Using the spin of an open shell in a 2-RDM bound: 7 electrons in 6 orbitals of the ketenyl radical with its C2–C1–H angle at 145°

The ketenyl radical (C₂HO, SMILES [CH]=C=O, with its heavy atoms numbered from the left), with its C2–C1–H angle set to 145°. It lies in the xy plane. Bond lengths in Å: C1–C2 1.25; C2–O 1.18; C1–H 1.05. We keep 7 electrons in 6 localized ROHF/cc-pVDZ orbitals of the doublet, and freeze the other 14. Filled in the mean field: 1 = σ(C1–H), 2 = π(C2–O), 3 = π(C1–C2). Half filled: 4 = pz(C1) + pz(C2) − pz(O). Empty: 5 = π*(C1–C2–O), 6 = σ*(C1–H).

H = Σ h_pq E_pq + ½ Σ (pq|rs)(E_pq E_rs − δ_qr E_ps), where E_pq = a_p†a_q + b_p†b_q, and a and b annihilate up and down electrons. Our bounds are for this finite model, defined by these rounded integrals, with h_pq = h_qp, (pq|rs) = (qp|rs) = (rs|pq) and all others zero. Repulsion integrals under 8 were replaced by their mean field. All energies are in millihartree.
h11 = −3067, h22 = −2504, h33 = −2708, h44 = −2689, h55 = −2296, h66 = −2064, h12 = −1, h13 = 12, h15 = −54, h16 = −303, h23 = −62, h25 = 87, h26 = −5, h35 = −101, h36 = 27, h56 = 64
(11|11) = 701, (11|22) = 194, (11|33) = 423, (11|44) = 410, (11|55) = 339, (11|66) = 653, (22|22) = 692, (22|33) = 270, (22|44) = 315, (22|55) = 432, (22|66) = 186, (33|33) = 501, (33|44) = 428, (33|55) = 441, (33|66) = 408, (44|44) = 456, (44|55) = 404, (44|66) = 393, (55|55) = 520, (55|66) = 325, (66|66) = 668
(13|13) = 31, (14|14) = 29, (15|15) = 23, (16|16) = 151, (23|23) = 11, (25|25) = 89, (34|34) = 22, (35|35) = 107, (36|36) = 20, (45|45) = 10, (46|46) = 18, (56|56) = 12
(11|12) = −16, (11|13) = −17, (11|15) = 52, (11|16) = 19, (11|23) = −18, (11|25) = −47, (11|26) = 11, (11|35) = 91, (11|36) = −13, (11|56) = 16, (22|13) = 15, (22|15) = −15, (22|16) = 24, (22|25) = 128, (22|26) = −17, (22|35) = −83, (33|16) = 91, (33|25) = −63, (33|35) = 51, (33|56) = 10, (44|15) = 8, (44|16) = 85, (44|25) = −24, (44|35) = 31, (44|56) = 15, (55|12) = 8, (55|13) = 12, (55|15) = −16, (55|16) = 69, (55|23) = 21, (55|25) = −33, (55|35) = −47, (55|56) = 11, (66|12) = −14, (66|13) = −17, (66|15) = 45, (66|16) = −17, (66|23) = −17, (66|25) = −44, (66|26) = 13, (66|35) = 91, (66|36) = −13, (66|56) = 12
(13|15) = 13, (13|35) = −24, (13|36) = 21, (13|56) = 12, (14|46) = 20, (15|35) = 11, (15|36) = 9, (15|56) = 11, (16|25) = −12, (16|35) = 30, (16|56) = 16, (23|25) = −16, (23|35) = −29, (35|36) = −13, (36|56) = 11

How cheaply can we narrow the window on the energy E of the lowest doublet, and how much comes from its spin alone? The variational 2-RDM (two-electron reduced density matrix) lower bound, or bootstrap, is a semidefinite program. Its unknowns are the one- and two-body moments (expectation values), and it minimizes ⟨H⟩ under conditions that the true state meets. The moments that it finds, the minimizer, need not be those of any state. They can be taken real, and averaged over spin rotations and the changes of orbitals' signs that leave H unchanged. For an open shell, averaging over rotations makes the program smaller but the bound weaker. We start with the sum rules ⟨N⟩ = 7, ⟨E_pq N⟩ = 7⟨E_pq⟩ and ⟨S²⟩ = ¾, and with ⟨O†O⟩ ≥ 0 for every O that removes two electrons (the P condition), adds two (Q) or moves one (G). Our plan from the start is to take the state with Sz = S in place of the average over rotations. In the first step we compare that with some cheap conditions, and then we set a target for the gap. At each later step we try further conditions, going on to larger ones, up to a limit, if none gains much. We shortlist them by their results, and from that list keep the cheapest that meets the target, or else the cheapest that gains at least three quarters as much as the best.

For orbital 1, say, α1 = a1†a1, β1 = b1†b1, α1′ = 1 − α1, n1 = E11, m1 = 2 − n1, q1 = n1 − 1, S1 is its spin, and z1, s1 and d1 project on zero, single and double occupation. A configuration lists the number of electrons in each orbital. The upper bound comes from a trial state, here the lowest doublet eigenvector, at −11668.404. Its main configurations, with their weights rounded down, are 222100 97.0%, 220120 1.3%, 022102 0.62%, 202120 0.40%, 220111 0.12%, 122101 0.10%. Numbers are computed in floating point unless they are called proved. Proved bounds are rounded outwards. Unproved energies and gains can be off by 1 in their last digit, as we round them so that they add up. Working uses the printed numbers, an expectation value given without working uses the unrounded moments, and a 0 may be a small number rounded.

Step 1. P, Q and G give −11675.401, which leaves a gap of 6.997. We show a few of the moments, rounded, in units of 10⁻⁴. We mostly pick ones that differ a lot from the trial state's, or that a test below depends on.
moment | meaning | trial state | minimizer
q4 | excess electrons in orbital 4 | 0 | 2068
s4 | orbital 4 singly occupied | 10000 | 7916
m2q4 | holes in π(C2–O) times excess electrons in orbital 4 | 0 | 607
m3q4 | holes in π(C1–C2) times excess electrons in orbital 4 | 0 | 1762
S3·S4 | spin correlation of π(C1–C2) and orbital 4 | 1 | 42
S4·S5 | spin correlation of orbital 4 and π*(C1–C2–O) | −1 | 36
E32 | an electron from π(C2–O) to π(C1–C2) | 52 | 774
Against the trial state, the minimizer changes the terms of H that move no electrons by +30.72. Among the others, it saves most on moving an electron from π(C2–O) to π(C1–C2) (−14.24), then an electron from π(C2–O) to π*(C1–C2–O) (−6.52), then an electron from π(C1–C2) to π*(C1–C2–O) (−4.53).

In this step we search separately for inequalities that involve the total spin, and reserve up to two numbered tests for them, even if other kinds of test promise more. To find the other numbered tests, we scan thousands of simple inequalities and equations at the minimizer, and pick a few that it breaks, favouring short ones with a large estimated gain.

(1) While orbital 4 holds one electron, the other orbitals have spin 0 or 1, to make ½ in all. Then S4·S = ½(S² + S4² − (S − S4)²) is ¾ or −¼. So S4·S ≤ ¾ s4.
⟨S4·S⟩ = ⟨¾ s4 + S1·S4 + S2·S4 + S3·S4 + S4·S5 + S4·S6⟩ = ¾(7916) + 3 + 7 + 42 + 36 + 5 = 6030
⟨¾ s4 − S4·S⟩ = ¾(7916) − 6030 = −93, which is impossible. The trial state gives 11.3.

(2) Let T = S4 + S6, the spin of orbital 4 and σ*(C1–H), and R = S − T. They must couple to spin ½, so T·S = ½(S² + T² − R²) is 0 if T² = 0, and otherwise has these ranges: T² = ¾, −¼ to ¾; T² = 2, −½ to 1. So T² − T·S ≥ 0.
⟨T·R⟩ = ⟨S1·S4 + S2·S4 + S3·S4 + S4·S5 + S1·S6 + S2·S6 + S3·S6 + S5·S6⟩ = 3 + 7 + 42 + 36 + (−1) + 8 + 0 + (−8) = 87
With T·S = T² + T·R, ⟨T² − T·S⟩ = ⟨−T·R⟩ = −87, which is impossible. The trial state gives 21.2. Mixing in 87/108.2 ≈ 80% of the trial state would repair it, so alone it can close at most that much of the gap.

(3) An odd number of electrons in π(C2–O), π(C1–C2), orbital 4 and π*(C1–C2–O) leaves a net spin. With Y = m2 + m3 − q4 − n5 and T = S2 + S3 − S4 + S5, Y + 2Tz is odd, so its square is at least 1, and averaging over rotations gives 3Y² + 4T² ≥ 3.
⟨Y²⟩ = ⟨1 + m2 + m3 + n5 + 2 z2 + 2 z3 − s4 + 2 d5 + 2 m2m3 − 2 m2q4 − 2 m2n5 − 2 m3q4 − 2 m3n5 + 2 q4n5⟩ = 10000 + 634 + 1940 + 494 + 2(104) + 2(179) − 7916 + 2(229) + 2(285) − 2(607) − 2(506) − 2(1762) − 2(819) + 2(337) = 32
⟨T²⟩ = ⟨¾ s2 + ¾ s3 + ¾ s4 + ¾ s5 + 2 S2·S3 − 2 S2·S4 + 2 S2·S5 − 2 S3·S4 + 2 S3·S5 − 2 S4·S5⟩ = ¾(426) + ¾(1582) + ¾(7916) + ¾(36) + 2(16) − 2(7) + 2(−40) − 2(42) + 2(−35) − 2(36) = 7182
⟨3Y² + 4T² − 3⟩ = 3(32) + 4(7182) − 30000 = −1176, which is impossible. The trial state gives 152.

Erdahl's T1 condition is ⟨O†O + OO†⟩ ≥ 0 for any sum O of products of three annihilators. The three-body terms cancel. T2 is like T1, but for products of a creator followed by two annihilators. Three sets in braces give the orbitals for each of O's three factors. We can ask that a few orbitals have a positive reduced density matrix, with only the electron numbers and spins that the other orbitals can complete. Its higher moments are new unknowns, shared with any other condition on those orbitals.
A condition's cost is its number of Lagrange multipliers: one for an equation or inequality, and r(r + 1)/2 for each spin block with r rows, which makes 2034 for P, Q and G. Its least eigenvalue is that of its matrix at the current minimizer, in the moments' units, with a row for each distinct product of operators. Its gain is the rise in the bound when we add it and solve again. A density matrix has a row for each allowed state. Higher moments are chosen to make the least eigenvalue as large as possible, even where kept conditions share them.
Instead of averaging over rotations, we can take the member |ψ⟩ of the multiplet with Sz = S. Its up and down moments are then separate unknowns, the sum rules say that N↑ − 4, N↓ − 3 and S₊ = Σ a_p†b_p annihilate it, and each block has one change in Sz instead of one spin.
To search for good orbitals for a type of condition, we estimate the gains of many choices, solve with up to three of the most promising, and list the best. Other candidates may just take the orbitals of a numbered test. In all we solve with 15 conditions, and list 9.
condition | cost | least eigenvalue | gain
(3) alone | 1 | – | 0.493
(2) alone | 1 | – | 0.433
(1) alone | 1 | – | 0.386
(1) for every choice of orbitals | 6 | – | 0.638
(2) for every choice of orbitals | 15 | – | 0.773
density matrix of {2,3,5} | 104 | −6.1 | 2.211
T1 on {2,3}{3,5}{1,2,5} | 130 | −74 | 1.457
T2 on {1,3,5,6}†{2,3}{2,5} | 484 | −60 | 1.253
P, Q and G for Sz = S | 5772 | – | 4.627
Taking Sz = S gains most in this table, but we put a low cap on the others' cost. Adding all of T1 instead would gain 5.446 at a cost of 2695. As planned, we take Sz = S from now on, and the gap falls to 2.370. We set a target of 0.2.

Step 2. The unit is now 10⁻⁵.
moment | meaning | trial state | minimizer
s4 | orbital 4 singly occupied | 100000 | 94162
m1q4 | holes in σ(C1–H) times excess electrons in orbital 4 | 0 | 425
α3 − β3 | spin density of π(C1–C2) | 11 | 4336
α4 − β4 | spin density of orbital 4 | 99850 | 93967
E32 | an electron from π(C2–O) to π(C1–C2) | 524 | 2480

The negative eigenvalues of the whole T1 matrix, over spin orbitals, add up to −5668 in those units, with most weight on products of the orbitals 235 (16%), 156 (13%), 136 (10%) and 146 (9%). Those of T2 add up to −24230, led by 3†16 (5%), 5†35 (5%), 3†25 (5%) and 5†16 (4%).

(4) In a doublet, the spins of σ(C1–H) and σ*(C1–H) are correlated equally along every axis, since 3 S1z S6z − S1·S6 has spin 2, which can't couple ½ to ½.
⟨3 S1z S6z − S1·S6⟩ = ⟨−½ α1′α6 + ½ β1′α6 + ½ α1′β6 + a1†b6†b1a6 − ½ β1′β6⟩ = −½(799) + ½(803) + ½(734) + 8 − ½(796) = −21, which is impossible.

(5) X = β4 + β6 − β1′ takes integer values, so X(X − 1) ≥ 0.
⟨½X(X − 1)⟩ = ⟨β1′ − β1′β4 − β1′β6 + β4β6⟩ = 888 − 340 − 796 + 112 = −136, which is impossible. The trial state gives 30. So alone it can close at most 136/166 ≈ 82% of the gap.

T2′ extends T2 by letting each of its two squares add its own single annihilators, on any of the same orbitals, to O. Braces limit O to some orbitals. Spin-resolved P, Q and G count only the part of O|ψ⟩ whose spin equals its Sz = M ≥ 0. With O′ = [S₊, O] and O″ = [S₊, O′], its squared norm is ⟨O†O⟩ − ⟨O′†O′⟩/(2M + 2) + ⟨O″†O″⟩/(2(2M + 2)(2M + 3)). The quadrupole sum rules say that all two-body operators of spin 2 have zero expectation in a doublet.
We solve with 18 conditions, and list 12.
condition | cost | least eigenvalue | gain
(5) alone | 1 | – | 0.027
density matrix of {1,2} | 26 | – | 0.007
T1 on {2,3,5} | 92 | −264 | 0.223
quadrupole sum rules | 120 | – | 0.210
T2 on {1,3,5}†{1}{5,6} | 384 | −109 | 0.131
T2′ on {1,3,5,6}†{1}{6} | 440 | −94 | 0.079
T1 on {1,3,5,6} | 620 | −251 | 0.740
spin-resolved P | 786 | −18 | 0.016
spin-resolved Q | 786 | −55 | 0.053
T2′ on {1,3,5}†{1}{1,3,6} | 912 | −139 | 0.209
T1 on {3,5}{3,5,6}{1,2,3,6} | 1048 | −290 | 0.737
spin-resolved G | 3294 | −114 | 0.266
We keep T1 on {1,3,5,6}, and the gap falls to 1.630.

Step 3. The unit is now 10⁻⁴.
moment | meaning | trial state | minimizer
s4 | orbital 4 singly occupied | 10000 | 9405
m2n5 | holes in π(C2–O) times electrons in π*(C1–C2–O) | 177 | 300
α3 − β3 | spin density of π(C1–C2) | 1 | 440
α4 − β4 | spin density of orbital 4 | 9985 | 9387
E32 | an electron from π(C2–O) to π(C1–C2) | 52 | 261

The negative eigenvalues of T1 add up to −481, led by 235 (23%), 146 (15%), 126 (8%) and 255 (7%). Those of T2 add up to −1963, led by 3†25 (5%), 5†35 (5%), 3†16 (5%) and 5†16 (4%).

(6) X = α2′ + β3′ + α6 − α1′ − β5 takes integer values, so X(X − 1) ≥ 0.
⟨½X(X − 1)⟩ = ⟨α1′ + β5 − α1′α2′ − α1′β3′ + α1′β5 − α1′α6 + α2′β3′ − α2′β5 + α2′α6 − β3′β5 + β3′α6 − β5α6⟩ = 76 + 202 − 9 − 24 + 17 − 75 + 21 − 57 + 18 − 181 + 27 − 42 = −27, which is impossible. The trial state gives 11.2. So alone it can close at most 27/38.2 ≈ 71% of the gap.

The Brillouin conditions are ⟨[H, E_pq]⟩ = 0, which holds in any eigenstate.
We solve with 14 conditions, and list 11.
condition | cost | least eigenvalue | gain
(6) alone | 1 | – | 0.094
Brillouin conditions | 15 | – | 0.003
quadrupole sum rules | 120 | – | 0.237
density matrix of {2,3,5} | 218 | – | 0.537
T2 on {1,2,3,5,6}†{1}{6} | 270 | −12 | 0.079
T2′ on {2,3,5}†{2}{4} | 318 | −23 | 0.065
T1 on {1,2,3,5} | 620 | −40 | 0.602
spin-resolved P | 786 | −0.66 | 0.014
spin-resolved Q | 786 | −4.3 | 0.053
T1 on {3,5}{3,5,6}{1,2,3,6} | 1048 | −34 | 0.393
spin-resolved G | 3294 | −9.2 | 0.157
We keep the density matrix of {2,3,5}, and the gap falls to 1.093.

Step 4.
moment | meaning | trial state | minimizer
q4 | excess electrons in orbital 4 | 0 | 230
s4 | orbital 4 singly occupied | 10000 | 9764
α3 − β3 | spin density of π(C1–C2) | 1 | 180
α4 − β4 | spin density of orbital 4 | 9985 | 9745
E32 | an electron from π(C2–O) to π(C1–C2) | 52 | 137
Against the trial state, the minimizer changes the terms of H that move no electrons by +4.40. Among the others, it saves most on moving an electron from π(C2–O) to π(C1–C2) (−1.72), then a pair from π(C2–O) to π*(C1–C2–O) (−0.63), then an electron from π(C2–O) to π*(C1–C2–O) (−0.52).

The negative eigenvalues of T1 add up to −237, led by 126 (13%), 235 (12%), 146 (11%) and 156 (9%). Those of T2 add up to −1256, led by 5†16 (4%), 1†16 (4%), 1†25 (4%) and 3†16 (4%).

(7) This tests the amplitude for moving an electron from σ(C1–H) to σ*(C1–H) with the T2 operators u = a1†b1b6, v = a4†b1b4 and w = a3†b1b5, writing (u,v) for ⟨u†v + vu†⟩.
(u,u) = ⟨α1′β1β6 + α1β1′β6′⟩ = ⟨β1′ − α1′β1′ + α1′β6 − β1′β6⟩ = 85 − 71 + 67 − 75 = 6
(v,v) = ⟨β1α4′β4 + β1′α4β4′⟩ = ⟨β4 + β1′α4 − β1′β4 − α4β4⟩ = 243 + 76 − 19 − 233 = 67
(w,w) = ⟨β1α3′β5 + β1′α3β5′⟩ = ⟨β1′ − β1′α3′ − β1′β5 + α3′β5⟩ = 85 − 12 − 21 + 146 = 198
(u,v) = ⟨−a4†b6†b4a1⟩ = 23
(u,w) = ⟨−a3†b6†b5a1⟩ = 24
(v,w) = ⟨−a4†b5†b4a3⟩ = 1
For O = 9u − 3v − w, (O,O) = 81(6) + 9(67) + 198 − 54(23) − 18(24) + 6(1) = −381, which is impossible. The trial state gives 235.

(8) In a doublet, the spins of π(C2–O) and orbital 4 are correlated equally along every axis, since 3 S2z S4z − S2·S4 has spin 2, which can't couple ½ to ½.
⟨3 S2z S4z − S2·S4⟩ = ⟨−½ α2′α4 + ½ β2′α4 + ½ α2′β4 + a2†b4†b2a4 − ½ β2′β4⟩ = −½(54) + ½(94) + ½(4) + 2 − ½(58) = −5, which is impossible.

We solve with 19 conditions, and list 12.
condition | cost | least eigenvalue | gain
(7) with any coefficients | 6 | −4.3 | 0.039
quadrupole sum rules | 120 | – | 0.138
density matrix of {1,5,6} | 218 | – | 0.287
T2 on {1}†{1,5}{2,3,5} | 302 | −9.4 | 0.021
T2′ on {5}†{1,6}{1,5,6} | 318 | −4.0 | 0.011
T1 on {1,2,3,5} | 620 | −7.8 | 0.173
spin-resolved Q | 786 | −2.4 | 0.025
spin-resolved P | 786 | −2.8 | 0.005
T2′ on {1,5,6} | 1896 | −8.9 | 0.130
T2 on {1,2,3,5}†{1,5,6}{1,5,6} | 2508 | −12 | 0.204
T1 on {1,2,3,5,6} | 2660 | −18 | 0.652
spin-resolved G | 3294 | −8.9 | 0.114
We keep T1 on {1,2,3,5,6}, and the gap falls to 0.441.

Step 5. The unit is now 10⁻⁵.
moment | meaning | trial state | minimizer
q4 | excess electrons in orbital 4 | 0 | 1037
s4 | orbital 4 singly occupied | 100000 | 98893
α3 − β3 | spin density of π(C1–C2) | 11 | 866
α4 − β4 | spin density of orbital 4 | 99850 | 98718
E32 | an electron from π(C2–O) to π(C1–C2) | 524 | 917

The negative eigenvalues of T1 add up to −421, led by 146 (13%), 156 (11%), 456 (10%) and 134 (9%). Those of T2 add up to −4013, led by 1†16 (6%), 5†35 (5%), 5†15 (5%) and 5†56 (5%).

(9) In a doublet, the spins of π*(C1–C2–O) and σ*(C1–H) are correlated equally along every axis, since 3 S5z S6z − S5·S6 has spin 2, which can't couple ½ to ½.
⟨3 S5z S6z − S5·S6⟩ = ⟨½ α5α6 − ½ β5α6 − ½ α5β6 + a5†b6†b5a6 + ½ β5β6⟩ = ½(131) − ½(258) − ½(203) + 103 + ½(74) = −25, which is impossible.

We solve with 18 conditions, and list 12. From a long list like this one we also drop some at random, but never the best of all.
condition | cost | least eigenvalue | gain
quadrupole sum rules | 120 | – | 0.077
density matrix of {1,5,6} | 218 | – | 0.075
spin-resolved Q | 786 | −12 | 0.012
spin-resolved P | 786 | −24 | 0.002
density matrices of {1,4,6}, {1,5,6}, {2,4,5} and {3,5,6} | 872 | – | 0.087
T2′ on {1,5,6} | 1896 | −30 | 0.031
T1 on {1,3,4,5,6} | 2660 | −35 | 0.028
spin-resolved G | 3294 | −74 | 0.048
T2 on {1,3,5,6}†{1,5}{1,3,5,6} | 5112 | −51 | 0.067
T2′ on {1,3,5,6}†{5,6}{1,3,5,6} | 6272 | −58 | 0.095
all of T1 | 8610 | −53 | 0.066
T2 on {1,2,3,5,6}†{1,3,5,6}{1,3,5,6} | 13140 | −76 | 0.196
We keep T2 on {1,2,3,5,6}†{1,3,5,6}{1,3,5,6}, and the gap falls to 0.245.

Step 6.
moment | meaning | trial state | minimizer
q4 | excess electrons in orbital 4 | 0 | 617
s4 | orbital 4 singly occupied | 100000 | 99344
α3 − β3 | spin density of π(C1–C2) | 11 | 510
α4 − β4 | spin density of orbital 4 | 99850 | 99179
E32 | an electron from π(C2–O) to π(C1–C2) | 524 | 765

The negative eigenvalues of T1 add up to −191, led by 156 (15%), 255 (11%), 166 (9%) and 146 (8%). Those of T2 add up to −1419, led by 1†16 (6%), 6†16 (4%), 3†25 (4%) and 5†35 (3%).

(10) In a doublet, the spins of σ(C1–H) and orbital 4 are correlated equally along every axis, since S1·S4 − 3 S1z S4z has spin 2, which can't couple ½ to ½.
⟨S1·S4 − 3 S1z S4z⟩ = ⟨½ α1′α4 − ½ β1′α4 − ½ α1′β4 − a1†b4†b1a4 + ½ β1′β4⟩ = ½(720) − ½(752) − ½(63) − 33 + ½(132) = −14.5, which is impossible.

We solve with 10 conditions, and list 9.
condition | cost | least eigenvalue | gain
Brillouin conditions | 15 | – | 0.001
quadrupole sum rules | 120 | – | 0.073
spin-resolved P | 786 | −0.09 | 0.000
spin-resolved Q | 786 | −7.3 | 0.006
T1 on {1,3,4,5,6} | 2660 | −13 | 0.008
spin-resolved G | 3294 | −22 | 0.022
T2′ on {1,3,5,6}†{5,6}{1,3,5,6} | 6272 | −3.5 | 0.002
T2 on {1,2,3,5}†{1,3,5}{1,2,3,5,6} | 15852 | −17 | 0.018
T2′ on {1,2,3,5,6}†{3,5}{1,2,3,5,6} | 17010 | −36 | 0.060
The last addition has cut the gain of T2′ on {1,3,5,6}†{5,6}{1,3,5,6} from 0.095 to 0.002. We keep the quadrupole sum rules, and the gap falls to 0.172.

That meets the target. All three spin-resolved conditions and the quadrupole sum rules, in place of our additions, would leave 1.857. Leaving out each addition in turn would lose 0.000, 0.002, 0.263, 0.192 and 0.073. So T1 on {1,3,5,6}, the costliest that the target can spare, could now be dropped, which would save 620 and leave a gap of 0.172. For comparison, P, Q and G for Sz = S would leave 0.404 with all of T1 at a cost of 8610, or 0.005 with all of T2′ at a cost of 109632.

For the conditions that we kept, the Lagrange multipliers write H as a constant plus terms with nonnegative expectation values (a sum-of-squares certificate, too long to print). Rounding them and the trial state, checking in exact arithmetic and rounding the result outwards proves −11668.577 ≤ E ≤ −11668.403.
Evaluating the certificate in the trial state shows where the remaining gap is, rounded so as to add up: 0.008 in P, 0.017 in Q, 0.054 in G, 0.002 in the density matrix of {2,3,5}, 0.048 in T1 on {1,2,3,5,6} and 0.043 in T2 on {1,2,3,5,6}†{1,3,5,6}{1,3,5,6}. The other conditions have under 0.001 each.